Forces and potentials from energy bounds for ¹A₁g and ³Eu in H₅³⁺ (centred square, R = 3 bohr)

Two electrons move in the continuum around fixed nuclei: H(2), H(3), H(4) and H(5) go round a square, at a distance R from H(1) at its centre, where R = 3. In atomic units Ĥ = h₁ + h₂ + 1/r₁₂, with h = −∇²/2 − 1/r_H(1) − 1/r_H(2) − 1/r_H(3) − 1/r_H(4) − 1/r_H(5). Energies omit the nuclear repulsion, 4·1/3 + 4·1/4.243 + 2·1/6 ≈ 2.609. The point group is D4h, with H(1) at (0, 0, 0) and H(2) at (3.00, 0, 0) and the others placed by symmetry. In each of the sectors ¹A₁g (totally symmetric) and ³Eu (transforming like x), the levels are E₀ ≤ E₁ ≤ …, with each multiplet counted once. What does an enclosure of E₀ prove about the exact state?

Bounds are rounded outwards (lower ones and ρ down, upper ones up), and the factor 2λ + 2c − s is rounded up. Relative widths come from the printed numbers.

Certified lower bounds on the levels of h include −1.8516 (1a₁g), −1.5044 (1eu), −1.3836 (1b₁g) and −1.3584 (2a₁g). Their sums bound the levels of Ĥ, as the repulsion is positive. Bazley's projection, 1/r₁₂ ≥ (Q r₁₂ Q)⁻¹ with Q spanned by the pairs of 35 orbitals, restores part of it:

sector | some low configurations without repulsion | Bazley's E₀ ≥ | Bazley's E₁ ≥
¹A₁g | (1a₁g)² −3.7032, 1a₁g 2a₁g −3.2100, (1eu)² −3.0088 | −3.2361 | −2.8042
³Eu | 1a₁g 1eu −3.3560, 1eu 1b₁g −2.8880, 1eu 2a₁g −2.8628 | −3.0606 | −2.6717

A normalized ψ of K correlated Gaussians has λ = ⟨Ĥ⟩ and r = (Ĥ − λ)ψ. Even with half its kinetic energy, h is certified to stay above −2.7. So with T the electrons' kinetic energy and any s > 0, Ĥ + c ≥ (T + s)/2 for c = 5.4 + s/2. Given ρ ≤ E₁ and μ ≥ ⟨r|(Ĥ + c)⁻¹|r⟩, the weighted Temple inequality bounds λ − E₀ by ε = μ(ρ + c)/(ρ − λ). Where Bazley's bound on E₀ is closer, ε is the distance to that. The part χ of ψ orthogonal to the exact state lies above ρ and has ⟨χ|Ĥ − E₀|χ⟩ ≤ ε, so ‖χ‖² ≤ b = ε/(ρ − λ) and ⟨χ|T|χ⟩ ≤ τ = 2ε + (2λ + 2c − s)b. By hydrogen's inequality ⟨χ|1/r|χ⟩ ≤ ‖χ‖‖∇χ‖, its 1/r₁₂ is at most √(bτ), and its Σ1/r over both electrons twice that. For an operator A ≥ 0, √⟨A⟩ obeys the triangle inequality, so the exact mean lies between the two values (√⟨ψ|A|ψ⟩ ± √⟨χ|A|χ⟩)², once the larger is divided by 1 − b. Each step is rounded outwards, with μ covering the rounding of λ, and each ± has one more unit in its last digit for the rounding of the root before it. Each Σ1/r is averaged over equivalent centres.

¹A₁g has ρ = −2.805, s = 1 and c = 5.9. Some smaller bases give:

K | λ | μ | ε | b | τ | √(T in ψ) ± √τ | exact T
16 | −3.2210 | 0.00358 | 0.0151 | 0.0363 | 0.189 | 0.890 ± 0.436 | [0.2, 1.9]
32 | −3.22237 | 0.000551 | 0.00409 | 0.00980 | 0.0510 | 0.892 ± 0.227 | [0.44, 1.27]
64 | −3.222574 | 5.68×10⁻⁵ | 0.000421 | 0.00101 | 0.00525 | 0.8919 ± 0.0726 | [0.67, 0.94]

At K = 128 (86 s), λ = −3.2225946 and μ = 4.75×10⁻⁶. Rounding up, ε = 0.0000353, b = 0.0000353/0.4175946 = 8.46×10⁻⁵, τ = 2·0.0000353 + 4.36·8.46×10⁻⁵ = 0.000440 and √(bτ) = 0.000193.

A | mean in ψ | its root ± √(bound in χ) | exact mean | relative width
T | 0.79562 | 0.8920 ± 0.0211 | [0.758, 0.834] | 9.6%
1/r₁₂ | 0.38645 | 0.6217 ± 0.0140 | [0.369, 0.405] | 9.3%
Σ1/r_H(1) | 1.46084 | 1.2087 ± 0.0198 | [1.413, 1.510] | 6.6%
Σ1/r_H(2) | 0.73596 | 0.8579 ± 0.0198 | [0.702, 0.771] | 9.4%

³Eu has ρ = −2.672, s = 1 and c = 5.9. Some smaller bases give:

K | λ | μ | ε | b | τ | √(T in ψ) ± √τ | exact T
16 | −3.0534 | 0.00531 | 0.0072 | 0.0189 | 0.104 | 0.996 ± 0.324 | [0.4, 1.8]
32 | −3.05542 | 0.00104 | 0.00518 | 0.0136 | 0.0742 | 0.998 ± 0.274 | [0.5, 1.7]
64 | −3.05581 | 0.000145 | 0.00122 | 0.00318 | 0.0174 | 0.998 ± 0.133 | [0.74, 1.29]

At K = 128 (43 s), λ = −3.055862 and μ = 1.95×10⁻⁵. Rounding up, ε = 0.000164, b = 0.000164/0.383862 = 0.000428, τ = 2·0.000164 + 4.69·0.000428 = 0.00234 and √(bτ) = 0.00101.

A | mean in ψ | its root ± √(bound in χ) | exact mean | relative width
T | 0.99576 | 0.9979 ± 0.0485 | [0.90, 1.10] | 20%
1/r₁₂ | 0.27985 | 0.5290 ± 0.0319 | [0.247, 0.315] | 24%
Σ1/r_H(1) | 1.21088 | 1.1004 ± 0.0451 | [1.11, 1.32] | 17%
Σ1/r_H(2) | 0.78015 | 0.8833 ± 0.0451 | [0.70, 0.87] | 22%

The total energy E is E₀ ∈ [λ − ε, λ] plus the centres' own [2.6094, 2.6095]. The virial theorem gives the force on a uniform stretch, −R dE/dR = E + ⟨T⟩:

state | E | E + ⟨T⟩ | dE/dR | the frame tends to
¹A₁g | [−0.6133, −0.6130] | [0.1447, 0.2210] | [−0.074, −0.048] | expand
³Eu | [−0.4467, −0.4463] | [0.4533, 0.6537] | [−0.218, −0.151] | expand

The exact means are ordered (with overlapping ones in braces) as follows.
T: ¹A₁g < ³Eu
1/r₁₂: ³Eu < ¹A₁g
Σ1/r_H(1): ³Eu < ¹A₁g
Σ1/r_H(2): {³Eu, ¹A₁g}